The order of the low levels of LiH₆⁷⁺ (regular heptagon, R = 1.5 bohr)

Two electrons move in the continuum around fixed nuclei: Li, H(1), H(2), H(3), H(4), H(5) and H(6) go round a regular heptagon of side R, where R = 1.5. In atomic units Ĥ = h₁ + h₂ + 1/r₁₂, with h = −∇²/2 − 3/r_Li − 1/r_H(1) − 1/r_H(2) − 1/r_H(3) − 1/r_H(4) − 1/r_H(5) − 1/r_H(6). Energies omit the nuclear repulsion, 5·1/1.5 + 2·3/1.5 + 5·1/2.703 + 2·3/2.703 + 5·1/3.37 + 2·3/3.37 ≈ 14.667. The point group is C2v, with Li at (0, 0, 1.34), H(1) at (0, 1.35, 0.69), H(2) at (0, 1.69, −0.77) and H(3) at (0, 0.75, −1.94) and the others placed by symmetry. Levels are numbered 1¹A₁, 2¹A₁, … in each sector. How much of their order can be proved?

Bounds are rounded outwards (lower ones down, upper ones up). Gaps come from the printed numbers.

The states of h below −1.95 are counted by the eigenvalues above 1 of its Birman–Schwinger kernel. Expanding that in 1995 Sturmians, with a bound on the rest, shows that eigenvalue number 25 is at most 0.991, so there are only 24: 10×a₁ + 7×b₂ + 5×b₁ + 2×a₂. Gaussian orbitals |i⟩ approximate those, and 3×a₁ + b₁ + 2×b₂ more allow for correlation. Bounds on their residuals prove h ≥ Σ eᵢ|i⟩⟨i| − 1.95(1 − P), where P projects on all 30. These are the main ones used below, with their radius about the centre of charge, their mean inverse distance from each kind of centre (which shows where they sit) and their e:

orbital | √⟨r²⟩ | ⟨1/r_Li⟩ | ⟨1/r_H(1)⟩ | ⟨1/r_H(2)⟩ | ⟨1/r_H(3)⟩ | e
1a₁ | 1.43 | 2.98 | 0.68 | 0.38 | 0.30 | −7.194
2a₁ | 1.51 | 0.70 | 0.68 | 0.60 | 0.52 | −4.446
1b₂ | 1.69 | 0.70 | 0.89 | 0.54 | 0.37 | −4.281
3a₁ | 1.95 | 0.55 | 0.56 | 0.51 | 0.82 | −3.799
1b₁ | 1.8 | 0.82 | 0.58 | 0.40 | 0.33 | −3.570
2b₂ | 2.0 | 0.52 | 0.53 | 0.71 | 0.58 | −3.553
4a₁ | 2.1 | 0.73 | 0.62 | 0.47 | 0.34 | −3.337
5a₁ | 2.3 | 0.62 | 0.48 | 0.63 | 0.48 | −3.038
2b₁ | 2.1 | 0.51 | 0.43 | 0.45 | 0.48 | −2.860

Without repulsion a configuration has its bare energy, the sum of its e. A state with an electron outside P is only known to lie above −7.194 − 1.95 = −9.144, a ceiling on every bound from these orbitals. Bazley's projection restores part of the repulsion: by Cauchy–Schwarz, 1/r₁₂ is at least the operator that is (Q r₁₂ Q)⁻¹ on a set Q of configurations and 0 elsewhere, so that replacement lowers every level. Here Q holds all 900 products, and the true Ĥ in the same space gives upper bounds (39 s). Each gap is relative to the level's distance below the one-electron ion at −7.185.

level | leading configuration (uncertified) | its bare energy | lower | upper | gap
1¹A₁ | (1a₁)² 96% | −7.194 − 7.194 = −14.388 | −12.863 | −12.659 | 3.7%
1³A₁ | 1a₁ 2a₁ 93% | −7.194 − 4.446 = −11.640 | −11.122 | −11.102 | 0.51%
2¹A₁ | 1a₁ 2a₁ 84% | −7.194 − 4.446 = −11.640 | −11.080 | −11.041 | 1.0%
1³B₂ | 1a₁ 1b₂ 94% | −7.194 − 4.281 = −11.475 | −10.884 | −10.857 | 0.74%
1¹B₂ | 1a₁ 1b₂ 89% | −7.194 − 4.281 = −11.475 | −10.853 | −10.818 | 0.96%
2³A₁ | 1a₁ 3a₁ 91% | −7.194 − 3.799 = −10.993 | −10.538 | −10.508 | 0.90%
3¹A₁ | 1a₁ 3a₁ 79% | −7.194 − 3.799 = −10.993 | −10.487 | −10.419 | 2.1%
2³B₂ | 1a₁ 2b₂ 91% | −7.194 − 3.553 = −10.747 | −10.274 | −10.247 | 0.88%
2¹B₂ | 1a₁ 2b₂ 85% | −7.194 − 3.553 = −10.747 | −10.241 | −10.199 | 1.4%
1³B₁ | 1a₁ 1b₁ 92% | −7.194 − 3.570 = −10.764 | −10.109 | −10.084 | 0.86%
1¹B₁ | 1a₁ 1b₁ 85% | −7.194 − 3.570 = −10.764 | −10.065 | −10.029 | 1.3%
3³A₁ | 1a₁ 4a₁ 84% | −7.194 − 3.337 = −10.531 | −9.947 | −9.919 | 1.0%
4¹A₁ | 1a₁ 4a₁ 79% | −7.194 − 3.337 = −10.531 | −9.913 | −9.872 | 1.5%
4³A₁ | 1a₁ 5a₁ 81% | −7.194 − 3.038 = −10.232 | −9.771 | −9.729 | 1.7%
5¹A₁ | 1a₁ 5a₁ 72% | −7.194 − 3.038 = −10.232 | −9.731 | −9.647 | 3.4%
2³B₁ | 1a₁ 2b₁ 88% | −7.194 − 2.860 = −10.054 | −9.602 | −9.570 | 1.3%
2¹B₁ | 1a₁ 2b₁ 79% | −7.194 − 2.860 = −10.054 | −9.572 | −9.525 | 2.0%

The same calculation puts every other level at −9.509 or above, so exactly 9·1 + 8·3 = 33 states lie lower, counting each level's spin and spatial degeneracy. The proved order is 1¹A₁ < 1³A₁ < 2¹A₁ < 1³B₂ < 1¹B₂ < 2³A₁ < 3¹A₁ < 2³B₂ < 2¹B₂ < 1³B₁ < 1¹B₁ < 3³A₁ < 4¹A₁ < {4³A₁, 5¹A₁} < {2³B₁, 2¹B₁}, with overlapping enclosures in braces.

Separate Temple–Lehmann bounds with correlated Gaussians narrow 1¹A₁ to [−12.6768153, −12.6767941], 1³A₁ to [−11.104008, −11.103205], 2¹A₁ to [−11.04548, −11.04485], 1³B₂ to [−10.859831, −10.859243] and 3¹A₁ to [−10.4307, −10.4287].

Where one configuration makes up at least half of both a triplet and a singlet of the same symmetry, the best of these enclosures test Hund's rule. The means are those of the pure configuration in each spin:

configuration | levels | ⟨r₁₂⟩ | ⟨1/r₁₂⟩ | singlet − triplet | lower level
1a₁ 2a₁ | 1³A₁, 2¹A₁ | 2.04, 1.99 | 0.576, 0.687 | [0.057725, 0.059158] | triplet
1a₁ 1b₂ | 1³B₂, 1¹B₂ | 1.80, 1.71 | 0.654, 0.738 | [0.006243, 0.041831] | triplet
1a₁ 3a₁ | 2³A₁, 3¹A₁ | 2.67, 2.64 | 0.465, 0.538 | [0.0773, 0.1093] | triplet
1a₁ 2b₂ | 2³B₂, 2¹B₂ | 2.55, 2.51 | 0.486, 0.538 | [0.006, 0.075] | triplet
1a₁ 1b₁ | 1³B₁, 1¹B₁ | 1.63, 1.53 | 0.732, 0.855 | [0.019, 0.080] | triplet
1a₁ 4a₁ | 3³A₁, 4¹A₁ | 1.86, 1.79 | 0.661, 0.759 | [0.006, 0.075] | triplet
1a₁ 5a₁ | 4³A₁, 5¹A₁ | 2.50, 2.48 | 0.487, 0.572 | [−0.002, 0.124] | undecided
1a₁ 2b₁ | 2³B₁, 2¹B₁ | 2.59, 2.56 | 0.477, 0.519 | [−0.002, 0.077] | undecided